Weighted cluster bounds for the attractive Hubbard model on a chain with four-rings and six sites per cell at n = 1

Spin-½ electrons move on an infinite one-dimensional lattice with sites A, B, C, D, E and F in each cell. Each cell's bonds, with the far end's cell offset in brackets, are of three types:
  α: A–B, A–D, B–F, D–F
  β: A–C, E–F
  γ: C–E(1)
Coordination numbers are 3 for A and F, and 2 for B, C, D and E.

  H = −Σ_bonds t T_ij + Σ_sites (U/2) q_i²,

with T_ij = Σ_σ (c†_iσ c_jσ + h.c.) and q_i = n_i − 1. Here t = 1 and U = −4. There is n = 1 electron per site, and e is the ground-state energy per site. How well do clusters of 2 to 8 sites, and stars, bound e from below?

Bounds are rounded outwards (lower ones down, upper ones up), and levels are rounded down unless marked “about”. Gaps and percentages come from the printed numbers.

Single bonds. Sharing each site's terms equally among its bonds writes H as a sum of two-site operators h.
  α, 4 per cell (1 = A, 2 = B): h = −T_12 − (2/3) q_1² − q_2². With N = 0 to 4 electrons the lowest levels are −5/3, −5/6 − (1/6)√37 ≥ −1.8472, −3, −5/6 − (1/6)√37 ≥ −1.8472 and −5/3.
  β, 2 per cell (1 = A, 2 = C): the same h as α.
  γ, 1 per cell (1 = C, 2 = E): h = −T_12 − (q_1² + q_2²). The levels are −2, −2, −1 − √5 ≥ −3.2361, −2 and −2.
The minima add, so e ≥ [4 × (−3) + 2 × (−3) − 3.2361]/6 ≥ −3.5394.

Stars. Give each site its own terms and half of each of its bonds. Its neighbours then enter through a single orbital 2, with hopping ½√(Σt²).
  A and F: Σt² = 3 × 1², so h = −√0.75 T_12 − 2 q_1², with lowest levels −2, −1 − 0.5√7 ≥ −2.3229, −3, −1 − 0.5√7 ≥ −2.3229 and −2 for N = 0 to 4.
  B and D: Σt² = 2 × 1², so h = −√0.5 T_12 − 2 q_1², with lowest levels −2, −1 − 0.5√6 ≥ −2.2248, −1 − √3 ≥ −2.7321, −1 − 0.5√6 ≥ −2.2248 and −2 for N = 0 to 4.
  C and E: Σt² = 2 × 1², so h = −√0.5 T_12 − 2 q_1², with lowest levels −2, −1 − 0.5√6 ≥ −2.2248, −1 − √3 ≥ −2.7321, −1 − 0.5√6 ≥ −2.2248 and −2 for N = 0 to 4.
So e ≥ [2 × (−3.0000) + 2 × (−2.7321) + 2 × (−2.7321)]/6 = −2.8214.

Upper bounds come from trial states. Uncorrelated sites, filled at random so as to minimize just the on-site terms, have energy −2. A BCS state (on-site pair amplitudes up to 0.41) gives e ≤ −2.5183. Matrix-product states of bond dimension 16, 40 and 100 give e ≤ −2.5966, −2.5986 and −2.5989. A gap is the distance from a lower bound to −2.5989, relative to the energy −2 + 2.5989 = 0.5989 gained over the uncorrelated sites.

Anderson's clusters. Averaging a ground state over the lattice's symmetries keeps its energy and gives equivalent terms equal means. The equivalent sites are A ~ F, B ~ D and C ~ E. So if a cluster operator h has the same total coefficient, for each type of term, as one cell of H, then 6e = ⟨h⟩, which is at least the lowest level λ of h over all sectors of particle number and Sᶻ. Particle–hole symmetry makes a chemical potential unnecessary. A cluster's means refer to the lowest state of h, or to a mixture if there are several. Several clusters (I, II, …) may share h, and then their λ add. In equal sharing, each of them counts once for every symmetric copy that it has per cell. The table gives the lower bound on e when each total is shared equally, and when the shares are optimized. Sites are named by position, so B1 is site B of cell 1.
row | sites | shape | bonds | largest sector | equal weights | optimized | gap | seconds
(a) | A0 B0 C0; A0 C0 E1 | path; path | 1α 1β; 1β 1γ | 9 | −3.1754 | −3.0609 | 77% | 0.1
(b) | A0 C0 E1; A0 B0 F0 | path; path | 1β 1γ; 2α | 9 | −3.0342 | −2.9623 | 61% | <0.1
(c) | A0 B0 C0 E1 | path | 1α 1β 1γ | 36 | −3.0606 | −3.0482 | 75% | <0.1
(d) | A0 B0 C0 D0 E1 | tree | 2α 1β 1γ | 100 | −2.7766 | −2.7592 | 27% | <0.1
(e) | A0 B0 C0 D0 F0 E1 | 4-ring, two dangling sites | 4α 1β 1γ | 400 | −2.7450 | −2.6432 | 7.4% | 0.2
(f) | A0 B0 C0 D0 E0 F0 E1 | 4-ring, three dangling sites | 4α 2β 1γ | 1225 | −2.6888 | −2.6338 | 5.8% | 0.7
(g) | C0 A1 B1 C1 D1 E1 F1 E2 | 4-ring, four dangling sites | 4α 2β 2γ | 4900 | −2.6524 | −2.6222 | 3.9% | 3
With equal weights (c) loses to some smaller cluster. Optimized, (e) with 6 sites beats every equal-weight row.

Number the sites as listed, from 1. Row (a) has bonds α 12, β 13 in I and β 12, γ 23 in II. Its optimized weights round to
  h on I = −4 T_12 − 1.46 T_13 − 4.03 q_1² − 4 q_2² + 0.05 q_3².
  h on II = −0.54 T_12 − T_23 + 0.03 q_1² − 3.01 q_2² − 1.04 q_3².
With 0, 1, 2, … electrons the lowest levels are about −7.98, −9.09, −13.361, −13.363, −13.361, −9.09, −7.98 on I; −4.02, −4.18, −5.004, −5.003, −5.004, −4.18, −4.02 on II. The proved minima give e ≥ [−13.3629 − 5.0040]/6 ≥ −3.0612. A separate certificate, not shown, has less rounded coefficients, and its own minima over all particle numbers give −3.0609.

Row (d) has bonds α 12 14, β 13, γ 35. Its optimized weights round to
  h = −4(T_12 + T_14)/2 − 2 T_13 − T_35 − 4 q_1² − 4(q_2² + q_4²)/2 − 4.33 q_3² + 0.33 q_5².
The levels are about −12.00, −12.70, −15.78, −16.31, −16.555, −16.31, −16.555, −16.31, −15.78, −12.70, −12.00. The proved minimum gives e ≥ −16.5551/6 ≥ −2.7592.

Row (e) has bonds α 12 14 25 45, β 13, γ 36. Its optimized weights round to
  h = −2.86(T_12 + T_14)/2 − 1.14(T_25 + T_45)/2 − 2 T_13 − T_36 − 4.17 q_1² + 0.17 q_5² − 4(q_2² + q_4²)/2 − 4.07 q_3² + 0.07 q_6².
The levels are about −12.00, −12.63, −14.80, −15.24, −15.80, −15.858, −15.859, −15.858, −15.80, −15.24, −14.80, −12.63, −12.00. The proved minimum gives e ≥ −15.8592/6 = −2.6432.

Row (g) has bonds α 23 25 37 57, β 24 67, γ 16 48. In its certificate, h is the sum over rows of the coefficient times the average of the operators.
operators | equal share | mean at equal shares (uncertified) | optimized coefficient, rounded
q_i² on C and E, total −4:
  q_1², q_8² | 1/2 | 0.89 | 0.3
  q_4², q_6² | 1/2 | 0.76 | −4.3
The terms that leave no choice add −4(T_23 + T_25 + T_37 + T_57)/4 − 2(T_24 + T_67)/2 − (T_16 + T_48)/2 − 4(q_2² + q_7²)/2 − 4(q_3² + q_5²)/2.
The levels are about −12.00, −12.38, −14.10, −14.40, −15.19, −15.44, −15.68, −15.732, −15.733, −15.732, −15.68, −15.44, −15.19, −14.40, −14.10, −12.38, −12.00. The proved minimum gives e ≥ −15.7327/6 ≥ −2.6222. Equal weights let ⟨q_1²⟩ exceed ⟨q_4²⟩ by 0.13, and the optimum brings both to about 0.79.

Reweighting (g) gains 0.0302, or 56% of its gap at equal weights.

The gap 0.0233 of (g) splits among the terms of H by the difference of their uncertified means:
term | coefficient per site | mean in the bound | in the best trial state | part of the gap
T_ij on α bonds | −2/3 | 0.77456 | 0.77251 | 0.0014
T_ij on β bonds | −1/3 | 0.91954 | 0.84165 | 0.0260
T_ij on γ bonds | −1/6 | 1.21901 | 1.08907 | 0.0217
q_i² on A and F | −2/3 | 0.76372 | 0.78229 | −0.0124
q_i² on B and D | −2/3 | 0.84187 | 0.84997 | −0.0054
q_i² on C and E | −2/3 | 0.78849 | 0.80059 | −0.0081
These approximate parts add up to 0.0232.

Result: −2.6222 ≤ e ≤ −2.5989, a gap of 3.9%. The lower bound comes from row (g), as worked above. The best mean-field energy found, −2.5183, is too high by 0.0806 to 0.1039.